Is there a gap in a qutrit chain with the moves 00 ↔ 02, 10 ↔ 20 and 21 ↔ 22?

Each site of an infinite chain has the states |0⟩, |1⟩, |2⟩, and H = Σhᵢ, where hᵢ acts on 2 consecutive sites as P₁ + P₂ + P₃, with orthogonal projectors on
P₁: 2|00⟩ − |02⟩
P₂: |10⟩ − 2|20⟩
P₃: 2|21⟩ + |22⟩
Bound Δ, the infimum of the positive spectrum over all finite defects and domain walls between zero-energy states.

All bounds are rounded outwards (lower ones down, upper ones up). The percentage width comes from the printed bounds, as does the percentage after “at least”, which is rounded down.

Up to period 3, the repeating pattern on which no term acts is 1.

Upper bounds. H maps a finite defect in such patterns only to other shapes and positions of it, and any positive level among these is at least Δ. A search of hundreds of defects for low levels gave these examples:
- …111 0 111… and …111 20 111… form a closed class, which stays in place. On it 5H = [[1,−2], [−2,4]]. Here there is 1 zero mode, and the next level is 1.
- …111 2110 111…, …111 2210 111…, …111 2120 111… and …111 2220 111… form a closed class, which stays in place. On it 5H = [[5,2,−2,0], [2,6,0,0], [−2,0,8,2], [0,0,2,6]]. Here the lowest level is (5 − √5)/5 ≤ 0.5528.
- …111 2111110 111… belongs to a closed class of 32 shapes, which stays in place. Here the lowest level is at most 0.3145.
- …111 00012 111… reaches more than 1000 shapes. Keeping 3, 10, 40, 200, 1000 of them, always adding the narrowest neighbour (widths up to 5, 5, 5, 6, 8), and minimizing ⟨H²⟩/⟨H⟩, which ignores zero modes, gives Δ ≤ 2.02, 1.23, 0.0177, 0.0172, 0.0171.

On 3 sites, h₁+h₂ splits the strings on which it acts into connected classes:
000 001 002 010 020 021 022: [[8,0,−2,0,−2,0,0], [0,4,0,0,0,−2,0], [−2,0,5,0,0,0,−2], [0,0,0,1,−2,0,0], [−2,0,0,−2,5,0,0], [0,−2,0,0,0,5,2], [0,0,−2,0,0,2,2]]/5, eigenvalues 0, 0.0305, 0.555, 0.852, 1.15, …
100 102 200 202: [[5,−2,−2,0], [−2,2,0,−2], [−2,0,8,−2], [0,−2,−2,5]]/5, eigenvalues 0, 1 (×2), 2
101 201 (and 2 more with this spectrum): [[1,−2], [−2,4]]/5, eigenvalues 0, 1
210 220: [[1,0], [0,1]], eigenvalues 1 (×2)
211 212 221 222: [[4,0,2,0], [0,4,0,2], [2,0,5,2], [0,2,2,2]]/5, characteristic polynomial x(x − 1)(5x² − 10x + 4), eigenvalues 0, (5 − √5)/5, 1, (5 + √5)/5

Lower bounds. Let εₘ be the least nonzero level of m consecutive terms with open ends. Terms more than 1 apart commute, so their products are ≥ 0, and ‖h‖ ≤ 1. Squaring the block and adding its translates, as Knabe did, then gives Δ ≥ (mεₘ − 1)/(m − 1), which no length below makes positive. More flexibly, a semidefinite program makes Σᵢⱼhᵢhⱼ/(m − |i − j|) − γΣhᵢ/m + Y⊗1 − 1⊗Y ≥ 0 on the block, where Y acts on the excited states of m − 1 terms, within each class of strings that they connect. Over all translates Y cancels and only distant products are missing, so H² ≥ γH and Δ ≥ γ.
m | largest matrix | εₘ ≥ | in the class of | unknowns in Y | γ | seconds
2 | 7 | 0.0304 | 000 | 3 | fails (≈ −0.86) | 0.03
3 | 21 | 0.00176 | 0000 | 39 | fails (≈ −0.11) | 0.06
4 | 63 | 0.00176 | 10000 | 395 | fails (≈ −0.0052) | 0.3
5 | 189 | 0.00176 | 110000 | 3426 | 0.00354 | 15

What mattered at m = 5. Each version of that inequality is limited by a worst block state (uncertified), whose products at distance 0, 1, … add up to about the best γ, in units of its energy. With Y = 0 it has 45, 51, 4, <1, <1% of its energy on successive terms, whereas Y forces equal shares.
version | % of its energy in the leading parts of h | products by distance | γ
Y = 0 | P₁: 89, P₂: 7, P₃: 4 | 1.000, −1.258, 0.040, 0.002, 0.0001 | none
no products beyond distance 1 | P₁: 94, P₂: 4, P₃: 2 | 1.000, −1.216 | none
full | P₁: 95, P₂: 4, P₃: 1 | 1.0000, −1.1578, 0.1583, 0.0023, 0.0008 | 0.00354

So 0.00354 ≤ Δ ≤ 0.0171, a width of 79% of the upper bound. The level ε₅ ≤ 0.00177, with ≈0, ≈0, 17, 62, 21% of its energy on successive terms, lies at least 50% below Δ: the ends put it inside the bulk gap.